An off-centre donor in a parabolic well and a perpendicular magnetic field

The confinement has ω_z = 1, and B = 0.2 lies along z. In effective atomic units and without spin, H = ½(p + A)² + ½(z − 1)² − 1/r, with A = (−0.1y, 0.1x, 0). Enclose E, the lowest level with L_z = m = 0, in the 3D continuum.

Bounds, including intermediate ones, are rounded outwards (lower ones down, upper ones up), and each ε up to which W ≥ 0 is proved is rounded down. Gaps and percentages come from the printed numbers.

In this sector H = H₀ − 1/r with H₀ = ½p² + 0.005ρ² + ½z² − z + 0.5, where ρ² = x² + y². Its transverse frequency is 0.1. Its spectrum in the sector starts at E₀ = 0.1 + 0.5·1 = 0.6.

Dropping the harmonic terms leaves the Coulomb level n = 1, so E ≥ −1/2. By the diamagnetic inequality, 0.415(p + A)² − 1/r ≥ −0.5/0.83. The rest of H is at least 0.2231, so E ≥ −0.3794. Giving 0.41p² to the attraction puts its level n = 1 at −0.5/0.82. Then H₀ − 0.41p² starts at 0.6·√0.18 ≥ 0.2545. Together, E ≥ −0.3553. From above, the trial function e^(−λr) with nℓ = 1s has ⟨H⟩ = 0.5λ² − λ + 0.5 + 0.51/λ², and λ = 1.4 gives E ≤ 0.3403.

To prove E ≥ ε, show that H − ε has no negative eigenvalue. For a share t of the kinetic energy, write H − ε = [t(p² + λ²)/2 − 1/r] + W. The bracket is diagonal in the Sturmians, which are Coulomb functions with the common exponent λ and ⟨1/r⟩ = 1. Its entries are tλn − 1, with n = radial nodes + ℓ + 1, so only the first few are negative. If W ≥ 0, then W ≥ WP(PWP)⁻¹PW for any projector P (Aronszajn), and with P on a few Sturmians that leaves a finite matrix. For one function φ, with w = ⟨s, Wφ⟩ on each Sturmian s, the determinant changes sign, so that one negative eigenvalue is lifted, if ⟨φ, Wφ⟩ + Σw²/(tλn − 1) < 0. Sturmians left out of a table have w = 0.

Take t = 0.38, λ = 1.8 and ε = −0.16. Then H₀ − 0.19p² starts at 0.6·√0.62 ≥ 0.47244. That is at least ε + tλ²/2 = 0.4556, so W ≥ 0. For the single Sturmian φ with nℓ = 1s,
  Wφ = [1.116/r − 0.96 + 0.005ρ² + ½z² − z]φ.
The table has each operator's element between s and φ at λ = 1. By scaling, w is their sum with the weights −0.96/1.8 ≈ −0.53333, 0.005/1.8³ ≈ 8.5734e-4, 0.5/1.8³ ≈ 0.085734 and −1/1.8² ≈ −0.30864, plus 1.116 for s = φ.
s (nℓ) | overlap | ρ² | z² | z | w | tλn − 1 | w²/(tλn − 1)
1s | 1 | 2 | 1 | 0 | 0.6701 | −0.316 | −1.421
2s | −√2/2 | −3√2 | −3√2/2 | 0 | 0.1916 | 0.368 | 0.09976
2p | 0 | 0 | 0 | √2 | −0.4365 | 0.368 | 0.5178
3s | 0 | 2√3 | √3 | 0 | 0.1515 | 1.052 | 0.02182
3p | 0 | 0 | 0 | −√2/2 | 0.2182 | 1.052 | 0.04526
3d | 0 | −√6 | √6 | 0 | 0.2079 | 1.052 | 0.04109
4s | 0 | −1 | −1/2 | 0 | −0.04372 | 1.736 | 0.0011
4d | 0 | 1 | −1 | 0 | −0.08488 | 1.736 | 0.0042
The last column and ⟨φ, Wφ⟩ = 0.6701 add up to −0.020 < 0. That lifts the bracket's only negative entry, so E ≥ −0.16.

A mixture φ = Σ c·s does better, at t = 0.44, λ = 1.5 and ε = −0.064. Then H₀ − 0.22p² starts at 0.6·√0.56 ≥ 0.44899. That covers ε + tλ²/2 = 0.431. With ⟨X⟩ for ⟨s, Xφ⟩ at λ = 1.5,
  w = ⟨s, Wφ⟩ = 0.84·n·c − 0.561⟨1⟩ + 0.005⟨ρ²⟩ + 0.5⟨z²⟩ − ⟨z⟩.
s (nℓ) | c | ⟨1⟩ | ⟨ρ²⟩ | ⟨z²⟩ | ⟨z⟩ | w | tλn − 1 | w²/(tλn − 1)
1s | 20 | 13.805 | 12.083 | 6.0413 | 2.8284 | 9.308 | −0.34 | −254.8
2s | −1 | −9.9449 | −23.484 | −11.742 | −4.8889 | 2.800 | 0.32 | 24.50
2p | 5 | 6.0000 | 6.2222 | 9.3333 | 12.815 | −3.083 | 0.32 | 29.70
3s | −1 | −1.1835 | 12.705 | 6.3523 | 2.1773 | −0.7937 | 0.98 | 0.64
3p | 1 | −1.333 | −6.222 | −9.333 | −4.797 | 3.367 | 0.98 | 11.57
3d | 0 | 0 | −12.8912 | 12.8912 | 5.38860 | 0.9925 | 0.98 | 1.0
4s | 0 | 1.15470 | 6.21205 | 3.10602 | 0.942809 | −0.006525 | 1.64 | 2.6e-5
4p | 0 | −1.054 | 0 | 0 | −2.740 | 3.331 | 1.64 | 6.766
4d | 0 | 0 | 0.7421 | −0.7421 | 0 | −0.3673 | 1.64 | 0.082
4f | 0 | 0 | −5.622 | 5.622 | 0 | 2.783 | 1.64 | 4.723
5s | 0 | 0 | −8.243 | −4.122 | −0.7027 | −1.400 | 2.3 | 0.85
5p | 0 | 0 | 2.7827 | 4.1740 | 1.2172 | 0.8837 | 2.3 | 0.34
5d | 0 | 0 | 4.977 | −4.977 | −1.176 | −1.288 | 2.3 | 0.72
5f | 0 | 0 | −1.590 | 1.590 | 0 | 0.7871 | 2.3 | 0.27
6s | 0 | 0 | 2.0951 | 1.0476 | 0 | 0.5343 | 2.96 | 0.096
6p | 0 | 0 | −1.0517 | −1.5776 | 0 | −0.7941 | 2.96 | 0.21
6d | 0 | 0 | −1.5679 | 1.5679 | 0 | 0.7761 | 2.96 | 0.20
6f | 0 | 0 | 1.6865 | −1.6865 | 0 | −0.8348 | 2.96 | 0.24
Here Σ cw = 172.1 and the last column sums to −172.9. Their total is negative, so E ≥ −0.064.

Now P takes all Sturmians with n ≤ N. The upper bound is Rayleigh–Ritz's in the same shells, with its own λ, and both are checked in interval arithmetic.
N | functions | λ | t | lower | upper | gap/binding | seconds, given λ
1 | 1 | 1.8 | 0.38 | −0.16 | 0.35 | 0.80 | 0.01
2 | 3 | 1.6 | 0.41 | −0.066 | 0.014 | 0.13 | 0.01
3 | 6 | 2.2 | 0.239 | −0.056 | −0.005 | 0.080 | 0.02
5 | 15 | 1.5 | 0.436 | −0.0415 | −0.0346 | 0.011 | 0.02
7 | 28 | 2.5 | 0.186 | −0.03992 | −0.03836 | 0.0024 | 0.02
10 | 55 | 3 | 0.1328 | −0.039268 | −0.039145 | 1.9e-4 | 0.03
14 | 105 | 2.5 | 0.1857 | −0.0391941 | −0.0391903 | 5.9e-6 | 0.1
20 | 210 | 3 | 0.1328 | −0.039192162 | −0.039192082 | 1.3e-7 | 0.3
The binding energy obeys 0.639192082 ≤ E₀ − E ≤ 0.639192162, and relative gaps use its lower end. The earlier lower bounds fall short of the best upper one by 72% (free atom), 53% (diamagnetic inequality), 49% (shared kinetic energy), 19% (one-function projection) and 3.9% (mixture). For a host like GaAs (mass 0.067, permittivity 12.5) the energy unit is 11.7 meV, so this level lies about 7.48 meV below E₀ at 1.35 T.

Perturbation theory from −1/2 adds 1.01 at first order, and −0.9320 (ℓ = 0), −2.25 (ℓ = 1) and −0.8168 (ℓ = 2) at second order. Its total, −3.49, is below the best lower bound by 540% of the binding energy.

Keeping only the lowest angular momenta, at N = 10 and the same λ, with t searched afresh:
max ℓ | its weight in ψ at N = 20 (uncertified) | lower | upper
0 | 0.7935 | −0.27 | 0.31
1 | 0.1850 | −0.057 | −0.009
2 | 0.0057 | −0.055 | −0.011
3 | 0.0140 | −0.0434 | −0.0343
4 | 3.2e-4 | −0.0408 | −0.0357

At N = 10 and λ = 3, a small t leaves more Sturmians with tλn < 1, and a large t makes W ≥ 0 fail sooner:
t | 1/(tλ) | W ≥ 0 is proved up to ε = | lower
0.01 | 33.3 | 0.5519 | none found
0.03 | 11.1 | 0.4559 | none found
0.07 | 4.76 | 0.2636 | −0.04005
0.1328 | 2.51 | −0.0389 | −0.039268
0.26 | 1.28 | −0.6539 | −0.655

The best Ritz function's moments (uncertified), with the first trial's in brackets, are ⟨1/r⟩ ≈ 0.946 (1.40), ⟨ρ²⟩ ≈ 2.00 (1.02), ⟨z²⟩ ≈ 0.914 (0.510) and ⟨z⟩ ≈ 0.667 (0).

Other levels, bounded the same way:
sector | level | lower | upper | level − E ≥ | ≤
m = −1 | 1 | 0.29221 | 0.29222 | 0.33140 | 0.33142
m = −2 | 1 | 0.37860 | 0.37861 | 0.41779 | 0.41781
m = −3 | 1 | 0.41924 | 0.41926 | 0.45843 | 0.45846

The sector's lowest level of H + gz is concave in g, and its slope is the mean ⟨z⟩. So the chords between lower bounds at ±g and E ≤ −0.039192082 enclose that mean.
g | lower at g | lower at −g | mean ≥ | ≤
0.3 | 0.122187583 | −0.284960754 | 0.53 | 0.82
0.03 | −0.019596628 | −0.059630227 | 0.653 | 0.682
0.003 | −0.037195047 | −0.041197728 | 0.6656 | 0.6686